Raising a lower bound with T1 and T2 operators, a few at a time: two C–H σ bonds of glycolic acid

Glycolic acid (C₂H₄O₃, SMILES OCC(=O)O, with its heavy atoms numbered from the left). Bond lengths in Å: C2–H7, C2–H8 1.10. We keep 4 electrons in 4 atom-centred combinations of RHF/6-31G orbitals, and freeze the other 36. They are 1 = sp(C2→H7), 2 = s(H7), 3 = sp(C2→H8), 4 = s(H8).

Let a_p and b_p remove an up and a down electron from orbital p, and E_pq = a_p†a_q + b_p†b_q. Then H = Σ h_pq E_pq + ½ Σ (pq|rs) (E_pq E_rs − δ_qr E_ps) is defined by these rounded integrals, with h_pq = h_qp and (pq|rs) = (qp|rs) = (rs|pq). Any others are set to zero. That can drop small repulsion integrals, apart from their mean field, which we add to h. With that and the rounding, this H is only a model of the active space. Energies are in millihartree.
h11 = −2010, h22 = −1529, h33 = −2010, h44 = −1529, h12 = −406, h13 = −142, h14 = −52, h23 = −52, h24 = −36, h34 = −406
(11|11) = 795, (11|22) = 488, (11|33) = 654, (11|44) = 375, (22|22) = 808, (22|33) = 375, (22|44) = 261, (33|33) = 795, (33|44) = 488, (44|44) = 808
(12|12) = 14, (13|13) = 70, (14|14) = 6, (23|23) = 6, (34|34) = 14
(11|13) = 31, (11|14) = 20, (11|23) = 7, (11|24) = −4, (11|34) = −22, (22|12) = 27, (22|13) = 25, (22|14) = 14, (22|23) = −18, (22|24) = −5, (22|34) = −7, (33|12) = −22, (33|13) = 31, (33|14) = 7, (33|23) = 20, (33|24) = −4, (44|12) = −7, (44|13) = 25, (44|14) = −18, (44|23) = 14, (44|24) = −5, (44|34) = 27
(12|13) = 6, (12|23) = −3, (13|14) = −5, (13|23) = −5, (13|34) = 6, (14|34) = −3

E₀ is the lowest energy of this finite-basis H for N↑ = 2 up and N↓ = 2 down electrons. Write u_p = a_p†a_p and d_p = b_p†b_p for the occupations. ⟨H⟩ is linear in the moments, the expectation values of normal-ordered products, which make up the reduced density matrices (RDMs). As H is real, we can take the state to be real, so that a product and its adjoint have the same moment. We also average every state over exchanging up and down, so that ⟨d1⟩ = ⟨u1⟩ and so on. Minimizing ⟨H⟩ over all values of the moments that meet a chosen set of necessary conditions is a semidefinite program, and gives a lower bound (the variational 2-RDM method, or bootstrap).

The N-representability conditions that we impose are:
- Sum rules: ⟨(N↑ − 2)X⟩ = ⟨(N↓ − 2)X⟩ = 0, where X is 1, a_p†a_q or b_p†b_q.
- The square O†O has ⟨O†O⟩ ≥ 0 for every real combination O of the operators in a chosen basis, so that their moment matrix ⟨A†B⟩ is positive semidefinite. It has a block for each way of changing N↑ and N↓, up to exchanging them: a†a (with b†b and 1), a†b, aa, ba, a†a†, a†b†, a and a†. Complete blocks give the P (pair), Q (hole pair) and G (particle–hole) conditions.

For a cubic operator O, the three-body terms cancel in the anticommutator {O†, O} = O†O + OO†, which we take as its square. So ⟨{O†, O}⟩ ≥ 0 is one more condition on the same moments (Erdahl). Cubic operators in the basis get blocks of their own, with entries ⟨{A†, B}⟩. The blocks are a†aa (with b†ba) and b†aa, which if complete give the T2 condition, and aaa and baa, which give T1. As in the T2′ condition, block a†aa can also take linear operators L′ and L″, through ⟨(O + L′)†(O + L′) + (O + L″)(O + L″)†⟩ ≥ 0.

This H is small enough to diagonalize, so we do that first. To make a trial state, we take the main kets of the exact lowest state, and optimize and round their amplitudes. This trial state, which we don't normalize, gives an upper bound. In its kets, pq creates the singlet pair a_p†b_q† + a_q†b_p†, and pp creates a_p†b_p†.
ψ = 200|12 34⟩ + 194|11 34⟩ + 194|12 33⟩ + 180|11 33⟩ + 144|11 44⟩ + 144|22 33⟩ + 135|12 44⟩ + 135|22 34⟩ + 86|22 44⟩ + 8|13 24⟩ − 7|13 22⟩ − 7|13 44⟩ − 6|14 22⟩ − 6|23 44⟩ − 5|11 22⟩ − 5|33 44⟩ + 4|11 23⟩ + 4|14 33⟩ + 2|11 24⟩ + 2|24 33⟩
Its energy is U ≈ −5871.117, and its correlation energy, counted from the determinant of its most occupied natural orbitals, is 32. The orbitals hold 1.14, 0.86, 1.14 and 0.86 electrons. By the gap we mean U minus the lower bound, and by a gain or loss a rise or fall of the lower bound. We also use E₀ to judge our progress and decide when to stop.

We start with every linear and quadratic operator in the basis. The bound is then −5872.179.

At each step we look for single operators or small groups that would rule out the current minimizer, and shortlist them, mainly by cheap estimates that use ψ. We try each candidate by solving again, and keep the one that raises the bound most per operator. Those that we show or work through are picked afterwards: the winner, and a sample that favours large gains and violations. Choices are made before rounding, and ties or very near ties are broken arbitrarily. Gains, losses and computed bounds follow from the rounded gaps, so a very small gain or loss shows as zero. Moments, matrix entries, weights and other diagnostics are each rounded from unrounded values, so they can disagree in the last digits, or show as zero when small. Numbers are computed in floating point unless they are called proved. Proved bounds are rounded outwards, and the windows between them come from the printed numbers, as do percentages. By the minimizer we mean the optimal moments, taken near their analytic centre if they aren't unique.

The dual solution is a certificate: it writes ⟨H⟩ as the bound plus nonnegative terms, such as weighted squares. A term's slack is its value in ψ, so the slacks add up to the gap and show where the bound, or ψ, falls short. In a tight certificate, an operator's square can therefore have a large weight only if the operator nearly annihilates ψ. A certificate's split into squares isn't unique, so squares that we quote in different places can come from different splits. In tables, O combines the new operators, and perhaps some already in the basis, so that its square has a negative average at the minimizer.

Step 1. The gap is 1.062. We try 23 candidates, and show 10.
Slack in each block or other part of the certificate, leaving out any that rounds to zero: a†a 0.80, a†b 0.04, aa 0.02, ba 0.12, a†a† 0.01, a†b† 0.07.
add | O | ⟨{O†, O}⟩ | in ψ | gain
a4†a2a1, b1†b3a1, b2†b4a1, b3†b1a1, b4†b2a1 | a4†a2a1 − 0.2 b1†b3a1 − 0.2 b2†b4a1 + 0.2 b3†b1a1 + 0.2 b4†b2a1 | −0.00059 | 0.00061 | 0.138
b1†a2a1, b1†a4a3, b2†a3a2, b3†a4a1, b3†a3a2 | b1†a2a1 − b1†a4a3 − 0.5 b3†a4a1 + 0.44 b3†a3a2 + 0.06 b2†a3a2 | −0.0018 | 0.00048 | 0.640
b1†a2a1, b1†a4a3, b3†a4a1, b3†a3a2 | b1†a4a3 − 0.9 b1†a2a1 + 0.5 b3†a4a1 − 0.5 b3†a3a2 | −0.0011 | 0.0015 | 0.153
b1†a2a1, b3†a4a1, b3†a3a2 | b1†a2a1 − 0.3 b3†a4a1 + 0.28 b3†a3a2 | −0.00031 | 0.00050 | 0.069
b1†a4a3, b3†a4a1, b3†a3a2 | b1†a4a3 + 0.3 b3†a4a1 − 0.3 b3†a3a2 | −0.00032 | 0.00055 | 0.031
b2†a4a1, b2†a3a2, b3†a3a2, b4†a2a1, b4†a4a3 | b4†a2a1 − b4†a4a3 + 0.5 b2†a4a1 − 0.44 b2†a3a2 + 0.05 b3†a3a2 | −0.0018 | 0.00045 | 0.629
b2†a4a1, b2†a3a2, b4†a4a3 | b4†a4a3 − 0.3 b2†a4a1 + 0.3 b2†a3a2 | −0.00037 | 0.00029 | 0.105
b3a2a1, b1a4a1, b1a3a2, b4a3a2, b3a4a3 | b3a2a1 − b3a4a3 + 0.5 b1a4a1 − 0.44 b1a3a2 − 0.06 b4a3a2 | −0.0018 | 0.00048 | 0.640
b4a2a1, b2a4a1, b3a4a1, b2a3a2, b4a4a3 | b4a2a1 − b4a4a3 − 0.5 b2a3a2 + 0.44 b2a4a1 − 0.05 b3a4a1 | −0.0018 | 0.00045 | 0.629
b4a2a1, b2a4a1, b2a3a2 | b4a2a1 + 0.3 b2a4a1 − 0.3 b2a3a2 | −0.00037 | 0.00029 | 0.105
We keep b1†a2a1, b1†a4a3, b2†a3a2, b3†a4a1 and b3†a3a2. The new certificate has b3†a3a2 in the square of b1†a2a1 − 0.86 b1†a4a3 + 0.29 b3†a3a2 + 0.06 b2†a3a2 + …, with weight 555, and its cross terms with b3†a3a2 supply −17 of the coefficient −72 of ⟨d2a2†a3⟩ in ⟨H⟩.

Step 2. The gap is 0.422. We try 22 candidates, and show 8.
(a) The minimizer has ⟨a1†a4†a3a2⟩ = 0.2436 (0.2422 in ψ; coefficient 0 in ⟨H⟩) and ⟨a1†b3†b4a2⟩ = 0.2239 (0.2254 in ψ; coefficient 0 in ⟨H⟩). For A = b3†a4a1, B = b4†a3a1, C = b3†a3a2 and D = b3†a3a1,
⟨{A†, A}⟩ = ⟨u3⟩ + ⟨u1u4⟩ − ⟨u1d3⟩ − ⟨u3d4⟩ = 0.21401
⟨{A†, B}⟩ = −⟨a3†b3†b4a4⟩ = −0.19753, ⟨{B†, B}⟩ = ⟨u4⟩ + ⟨u1u3⟩ − ⟨u1d4⟩ − ⟨u3d4⟩ = 0.20667
⟨{A†, C}⟩ = ⟨a1†a4†a3a2⟩ = 0.24357, ⟨{B†, C}⟩ = −⟨a1†b3†b4a2⟩ = −0.22392, ⟨{C†, C}⟩ = ⟨u3⟩ + ⟨u2u3⟩ − ⟨u2d3⟩ − ⟨u3d3⟩ = 0.2815
⟨{A†, D}⟩ = ⟨u1a3†a4⟩ − ⟨d3a3†a4⟩ = −0.00692, ⟨{B†, D}⟩ = ⟨a3†a4⟩ − ⟨d1a3†a4⟩ − ⟨d3a3†a4⟩ = −0.07672, ⟨{C†, D}⟩ = ⟨u3a1†a2⟩ − ⟨d3a1†a2⟩ = −0.0013, ⟨{D†, D}⟩ = ⟨u3⟩ + ⟨u1u3⟩ − ⟨u1d3⟩ − ⟨u3d3⟩ = 0.2969
So O = A + 0.64B − 0.36C + 0.2D has ⟨{O†, O}⟩ = −0.00023, against 0.00019 in ψ.
Adding b3†a3a1 and b4†a3a1 gains 0.108, and separately they gain 0.000 and 0.001.
(b) The minimizer has ⟨u2d3⟩ = 0.2557 (0.2544 in ψ). For A = b3†a3a2, B = b4†a4a2 and C = b2†a3a2,
⟨{A†, A}⟩ = ⟨u3⟩ + ⟨u2u3⟩ − ⟨u2d3⟩ − ⟨u3d3⟩ = 0.28153
⟨{A†, B}⟩ = −⟨a3†b4†b3a4⟩ = −0.289025, ⟨{B†, B}⟩ = ⟨u4⟩ + ⟨u2u4⟩ − ⟨u2d4⟩ − ⟨u4d4⟩ = 0.29690
⟨{A†, C}⟩ = ⟨a2†a3⟩ − ⟨d2a2†a3⟩ − ⟨d3a2†a3⟩ = −0.0034, ⟨{B†, C}⟩ = −⟨a2†b4†b3a4⟩ = −0.0061, ⟨{C†, C}⟩ = ⟨u2⟩ + ⟨u2u3⟩ − ⟨u2d2⟩ − ⟨u2d3⟩ = 0.28
So O = A + 0.97B + 0.03C has ⟨{O†, O}⟩ = −0.00013, against 0.00016 in ψ.
Adding b4†a4a2 gains 0.029.
Gains from other candidates: b1†a3a1 → 0.017; b1†a4a2 → 0.015; b2†a2a1 → 0.005; b2†a4a1 → 0.006; b2†a4a3 → 0.001; b4†a2a1 → 0.053.
We keep b3†a3a1 and b4†a3a1.

Step 3. The gap is 0.314. We try 24 candidates, and show 9.
(a) The minimizer has ⟨d1a1†a4⟩ = 0.00242 (0.00219 in ψ; coefficient 80 in ⟨H⟩, counting every term with this moment). For A = b4†a2a1, B = b1†a2a1 and C = b3†a3a2,
⟨{A†, A}⟩ = ⟨u4⟩ + ⟨u1u2⟩ − ⟨u1d4⟩ − ⟨u2d4⟩ = 0.00041
⟨{A†, B}⟩ = ⟨a1†a4⟩ − ⟨d1a1†a4⟩ − ⟨d2a1†a4⟩ = 0.00003, ⟨{B†, B}⟩ = ⟨u1⟩ + ⟨u1u2⟩ − ⟨u1d1⟩ − ⟨u1d2⟩ = 0.00076
⟨{A†, C}⟩ = ⟨a1†b3†b4a3⟩ = −0.0104, ⟨{B†, C}⟩ = ⟨a1†b3†b1a3⟩ = −0.0082, ⟨{C†, C}⟩ = ⟨u3⟩ + ⟨u2u3⟩ − ⟨u2d3⟩ − ⟨u3d3⟩ = 0.283
So O = A + 0.4B + 0.05C has ⟨{O†, O}⟩ = −0.00010, against 0.00011 in ψ.
Adding b4†a2a1 gains 0.070.
(b) For A = b3†a3a2, B = b4†a4a2, C = b3†a4a1 and D = b2†a3a2,
⟨{A†, A}⟩ = ⟨u3⟩ + ⟨u2u3⟩ − ⟨u2d3⟩ − ⟨u3d3⟩ = 0.282565
⟨{A†, B}⟩ = −⟨a3†b4†b3a4⟩ = −0.288967, ⟨{B†, B}⟩ = ⟨u4⟩ + ⟨u2u4⟩ − ⟨u2d4⟩ − ⟨u4d4⟩ = 0.29580
⟨{A†, C}⟩ = ⟨a1†a4†a3a2⟩ = 0.24300, ⟨{B†, C}⟩ = −⟨a1†b4†b3a2⟩ = −0.24795, ⟨{C†, C}⟩ = ⟨u3⟩ + ⟨u1u4⟩ − ⟨u1d3⟩ − ⟨u3d4⟩ = 0.2131
⟨{A†, D}⟩ = ⟨a2†a3⟩ − ⟨d2a2†a3⟩ − ⟨d3a2†a3⟩ = −0.0039, ⟨{B†, D}⟩ = −⟨a2†b4†b3a4⟩ = −0.0059, ⟨{C†, D}⟩ = 0, ⟨{D†, D}⟩ = ⟨u2⟩ + ⟨u2u3⟩ − ⟨u2d2⟩ − ⟨u2d3⟩ = 0.28
So O = A + 0.87B − 0.13C + 0.03D has ⟨{O†, O}⟩ = −0.00013, against 0.000032 in ψ.
Adding b4†a4a2 gains 0.050.
Gains from other candidates: b1†a4a2, b2†a4a1 and b2†a4a2 → 0.096; b1†a4a2, b3†a4a2 and b4†a3a2 → 0.044; b2†a2a1 → 0.003; b2†a3a1 and b2†a4a3 → 0.040; b2†a4a3 → 0.002; b3†a4a3 → 0.010; b4†a4a1 → 0.005.
We keep b4†a2a1, which takes two electrons from sp(C2→H7) and s(H7) and puts one into s(H8). To see why b4†a2a1 and b3†a4a1 go together, note that (b4†a2a1)†|13 44⟩ = (b3†a4a1)†|12 33⟩. These kets have amplitudes −7 and 194 in ψ, so they cancel in the adjoint of b4†a2a1 + 0.036 b3†a4a1. Its square averages to 0.00012 in ψ, against 0.00044 for b4†a2a1 alone. The new certificate has b4†a2a1 in the square of b4†a2a1 − 0.96 b1†a4a3 + 0.09 b3†a4a1 − 0.09 b1†a2a1 + …, with weight 618, and its cross terms with b4†a2a1 supply −107 of the coefficient −208 of ⟨a1†a4⟩ in ⟨H⟩.

Step 4. The gap is 0.244. We try 23 candidates, and show 9.
Slack by part: a†a 0.118, a†b 0.007, aa 0.010, ba 0.015, a†a† 0.011, a†b† 0.012, b†aa 0.071.
Terms with most slack, taking at most one from each block: the square of b1†a2a1 − 0.88 b1†a4a3 − 0.47 b3†a4a1 + 0.44 b4†a2a1 + … with weight 480 has 0.05; the square of u2 + d2 + 0.48 a1†a2 − 1.4 + … with weight 456 has 0.044; the square of b3a3 + 0.81 b4a4 − 0.77 b4a3 − 0.77 b3a4 + … with weight 65 has 0.013.
The minimizer has ⟨a1†b2†b4a3⟩ = 0.0049 (0.0041 in ψ; coefficient 0 in ⟨H⟩). For A = b4†a2a1, B = b2†a4a1, C = b2†a3a2 and D = b3†a4a1,
⟨{A†, A}⟩ = ⟨u4⟩ + ⟨u1u2⟩ − ⟨u1d4⟩ − ⟨u2d4⟩ = 0.000489
⟨{A†, B}⟩ = −⟨a2†b2†b4a4⟩ = 0.00325, ⟨{B†, B}⟩ = ⟨u2⟩ + ⟨u1u4⟩ − ⟨u1d2⟩ − ⟨u2d4⟩ = 0.2132
⟨{A†, C}⟩ = ⟨a1†b2†b4a3⟩ = 0.00486, ⟨{B†, C}⟩ = ⟨a1†a4†a3a2⟩ = 0.2429, ⟨{C†, C}⟩ = ⟨u2⟩ + ⟨u2u3⟩ − ⟨u2d2⟩ − ⟨u2d3⟩ = 0.2823
⟨{A†, D}⟩ = −⟨a2†b3†b4a4⟩ = −0.0089, ⟨{B†, D}⟩ = ⟨a2†a3⟩ − ⟨d1a2†a3⟩ − ⟨d4a2†a3⟩ = 0.0039, ⟨{C†, D}⟩ = 0, ⟨{D†, D}⟩ = ⟨u3⟩ + ⟨u1u4⟩ − ⟨u1d3⟩ − ⟨u3d4⟩ = 0.213
So O = A + 0.18B − 0.17C + 0.04D has ⟨{O†, O}⟩ = −0.00011, against 0.000038 in ψ.
Adding b2†a4a1 gains 0.048.
Gains from other candidates: b1†a3a2 → 0.005; b1†a4a2 → 0.007; b2†a3a1 → 0.006; b4†a4a1 → 0.003; b4†a3a2 → 0.006; b4†a4a2 → 0.047; b4†a4a3 → 0.041; b3a2a1 and b3a4a3 → 0.001.
We keep b2†a4a1, which takes two electrons from sp(C2→H7) and s(H8) and puts one into s(H7). The new certificate has b2†a4a1 in the square of b1†a2a1 + 0.85 b4†a2a1 − 0.39 b3†a4a1 + 0.17 b2†a4a1 + …, with weight 348, and its cross terms with b2†a4a1 supply −46 of the coefficient −208 of ⟨a2†a3⟩ in ⟨H⟩.

Step 5. The gap is 0.196. We try 23 candidates.
As a check, we then solve for each operator not yet in block b†aa, with these gains: b1†a3a1 → 0.034; b1†a4a1 → 0.003; b1†a3a2 → 0.003; b1†a4a2 → 0.006; b2†a2a1 → 0.002; b2†a3a1 → 0.003; b2†a4a2 → 0.003; b2†a4a3 → 0.001; b3†a2a1 → 0.012; b3†a4a2 → 0.015; b3†a4a3 → 0.006; b4†a4a1 → 0.006; b4†a3a2 → 0.008; b4†a4a2 → 0.041; b4†a4a3 → 0.022.
The best of these is also the best of our candidates. We keep b4†a4a2, which takes two electrons from s(H7) and s(H8) and puts one into s(H8). Note that (b3†a3a2)†|12 34⟩ = −(b4†a4a2)†|12 34⟩ and (b3†a3a2)†|13 24⟩ = (b4†a4a2)†|12 34⟩. In ψ, |12 34⟩ and |13 24⟩ have amplitudes 200 and 8, so they cancel in the adjoint of b3†a3a2 + 0.96 b4†a4a2. Its square averages to 0.0005 in ψ, against 0.28 for b3†a3a2 alone. The new certificate has b4†a4a2 in the square of b3†a3a2 + 0.88 b4†a4a2 − 0.44 b1†a4a3 + 0.23 b4†a3a1 + …, with weight 251.

Step 6. The gap is 0.155. We try 20 candidates, and show 8.
Terms with most slack: the square of u2 + d2 + 0.62 u4 − 2.07 + … with weight 546 has 0.034; the square of b1†a2a1 + 0.58 b3†a3a2 − 0.55 b1†a4a3 − 0.41 b3†a4a1 + … with weight 527 has 0.024; the square of a1†b2† − a2†b1† + 0.69 a3†b4† − 0.69 a4†b3† + … with weight 96 has 0.012.
For A = b2†a3a2, B = b1†a3a1, C = b2†a4a1 and D = b4†a4a2,
⟨{A†, A}⟩ = ⟨u2⟩ + ⟨u2u3⟩ − ⟨u2d2⟩ − ⟨u2d3⟩ = 0.280974
⟨{A†, B}⟩ = −⟨a1†b2†b1a2⟩ = −0.288919, ⟨{B†, B}⟩ = ⟨u1⟩ + ⟨u1u3⟩ − ⟨u1d1⟩ − ⟨u1d3⟩ = 0.297285
⟨{A†, C}⟩ = ⟨a1†a4†a3a2⟩ = 0.24215, ⟨{B†, C}⟩ = −⟨a1†b4†b3a2⟩ = −0.24805, ⟨{C†, C}⟩ = ⟨u2⟩ + ⟨u1u4⟩ − ⟨u1d2⟩ − ⟨u2d4⟩ = 0.2128
⟨{A†, D}⟩ = −⟨a2†b4†b3a4⟩ = −0.0059, ⟨{B†, D}⟩ = 0, ⟨{C†, D}⟩ = −⟨a1†b4†b2a2⟩ = −0.008, ⟨{D†, D}⟩ = ⟨u4⟩ + ⟨u2u4⟩ − ⟨u2d4⟩ − ⟨u4d4⟩ = 0.30
So O = A + 0.83B − 0.17C + 0.01D has ⟨{O†, O}⟩ = −0.000074, against 0.000036 in ψ.
Adding b1†a3a1 gains 0.022.
Gains from other candidates: b1†a4a1 and b1†a4a2 → 0.033; b1†a4a2 → 0.008; b2†a4a3 → 0.001; b3†a2a1 → 0.014; b3†a4a2 → 0.010; b3†a4a3 → 0.009; b4†a4a3 → 0.020.
We keep b1†a3a1, which takes two electrons from sp(C2→H7) and sp(C2→H8) and puts one into sp(C2→H7). Note that b2†a3a2|12 34⟩ = −b1†a3a1|12 34⟩ and b2†a3a2|13 24⟩ = b1†a3a1|12 34⟩. In ψ, |12 34⟩ and |13 24⟩ have amplitudes 200 and 8, so they cancel in b2†a3a2 + 0.96 b1†a3a1. Its square averages to 0.0003 in ψ, against 0.28 for b2†a3a2 alone. The new certificate has b1†a3a1 in the square of b2†a3a2 + 0.84 b1†a3a1 − 0.16 b2†a4a1 − 0.12 b4†a3a1 + …, with weight 268, and its cross terms with b1†a3a1 supply −52 of the coefficient −208 of ⟨a1†a4⟩ in ⟨H⟩.

Step 7. The gap is 0.133. We try 22 candidates, and show 6.
add | O | ⟨{O†, O}⟩ | in ψ | gain
b1†a4a1, b1†a4a2 | b2†a4a1 + 0.8 b1†a4a3 + 0.67 b1†a4a2 − 0.34 b2†a3a2 + 0.2 b1†a4a1 + 0.05 b4†a3a1 | −0.00025 | 0.000035 | 0.034
b1†a3a2, b1†a4a2 | b1†a2a1 − 0.24 b1†a4a2 + 0.19 b3†a3a2 − 0.18 b2†a4a1 − 0.18 b3†a4a1 − 0.08 b1†a3a2 | −0.00010 | 0.000040 | 0.020
b1†a3a2, b1†a4a2, b2†a3a1 | b2†a4a1 + 0.8 b1†a3a2 + 0.72 b1†a4a2 + 0.6 b2†a3a1 + 0.45 b1†a3a1 + 0.04 b4†a3a1 | −0.00030 | 0.000041 | 0.062
b1†a4a2, b2†a3a1 | b1†a2a1 − 0.22 b1†a4a2 − 0.19 b2†a4a1 + 0.18 b3†a3a2 − 0.17 b3†a4a1 + 0.08 b2†a3a1 | −0.00010 | 0.000033 | 0.028
b4†a4a1 | b3†a4a1 + 0.68 b4†a3a1 − 0.58 b4†a4a1 − 0.37 b3†a3a1 − 0.32 b3†a3a2 | −0.00010 | 0.00015 | 0.012
b4†a4a3 | b4†a4a3 − 0.9 b1†a4a3 + 0.25 b2†a3a2 − 0.246 b2†a4a1 | −0.000059 | 0.000017 | 0.014
We keep b1†a3a2, b1†a4a2 and b2†a3a1.

Step 8. The gap is 0.071. We try 15 candidates, and show 1.
Slack by part: a†a 0.039, a†b 0.006, ba 0.007, a†b† 0.006, b†aa 0.013.
add | O | ⟨{O†, O}⟩ | in ψ | gain
b2†a4a2 | b2†a4a1 + 0.7 b1†a4a2 − 0.3 b2†a3a2 − 0.2 b2†a4a2 − 0.08 b3†a4a1 + 0.04 b3†a3a2 | −0.000076 | 0.000014 | 0.019
We keep b2†a4a2, which takes two electrons from s(H7) and s(H8) and puts one into s(H7).

With 15 operators added, the bound is −5871.169 and the gap is 0.052. We stop here, because little is left to gain in this way.

Gains from completing one block: a†aa → 0.046; b†aa → 0.019; aaa → 0.000; baa → 0.019.
Completing every cubic block would leave a gap of 0.006.

To see which of the first 7 choices still matter, we take each out of the final basis in turn:
operators | gain when added | loss if removed now
b1†a2a1, b1†a4a3, b2†a3a2, b3†a4a1, b3†a3a2 | 0.640 | 0.695
b3†a3a1, b4†a3a1 | 0.108 | 0.062
b4†a2a1 | 0.070 | 0.023
b2†a4a1 | 0.048 | 0.019
b4†a4a2 | 0.041 | 0.017
b1†a3a1 | 0.022 | 0.010
b1†a3a2, b1†a4a2, b2†a3a1 | 0.062 | 0.079

The sum-of-squares certificate for the conditions that we chose, rounded to rational numbers and verified in exact arithmetic, proves E₀ ≥ −5871.170. These are some of its main squares:
weight | operator | slack
1064 | b1†a2a1 + 0.15 b3†a3a2 − 0.14 b4†a2a1 − 0.09 b1†a4a2 + … | 0.002
856 | b1†a4a3 − 0.32 b3†a3a2 − 0.22 b4†a4a2 − 0.12 b4†a3a1 + … | 0.001
497 | b2†a4a1 + 0.68 b1†a4a2 − 0.44 b2†a3a2 + 0.28 b1†a3a2 + … | 0.002
316 | b3†a4a1 + 0.74 b4†a3a1 + 0.41 b4†a4a2 + 0.31 b2†a3a2 + … | 0.001
314 | b4†a2a1 + 0.78 b2†a3a2 + 0.77 b1†a3a1 + 0.15 b4†a4a2 + … | 0.001
170 | b3†a3a2 + 0.89 b4†a4a2 − 0.12 b1†a3a2 + 0.11 b4†a3a1 + … | 0.0002
Note that (b3†a4a1)†|12 33⟩ = −(b4†a4a2)†|11 34⟩. These kets have amplitudes 194 and 194 in ψ, so they cancel in the adjoint of b3†a4a1 + b4†a4a2. Its square averages to 0.014 in ψ, against 0.21 for b3†a4a1 alone.

With the trial state, we have proved −5871.170 ≤ E₀ ≤ −5871.117, a window of 0.053, or 0.17% of ψ's correlation energy. Our earlier diagonalization gave E₀ ≈ −5871.123, so the lower bound is off by 0.047 and the upper by 0.006.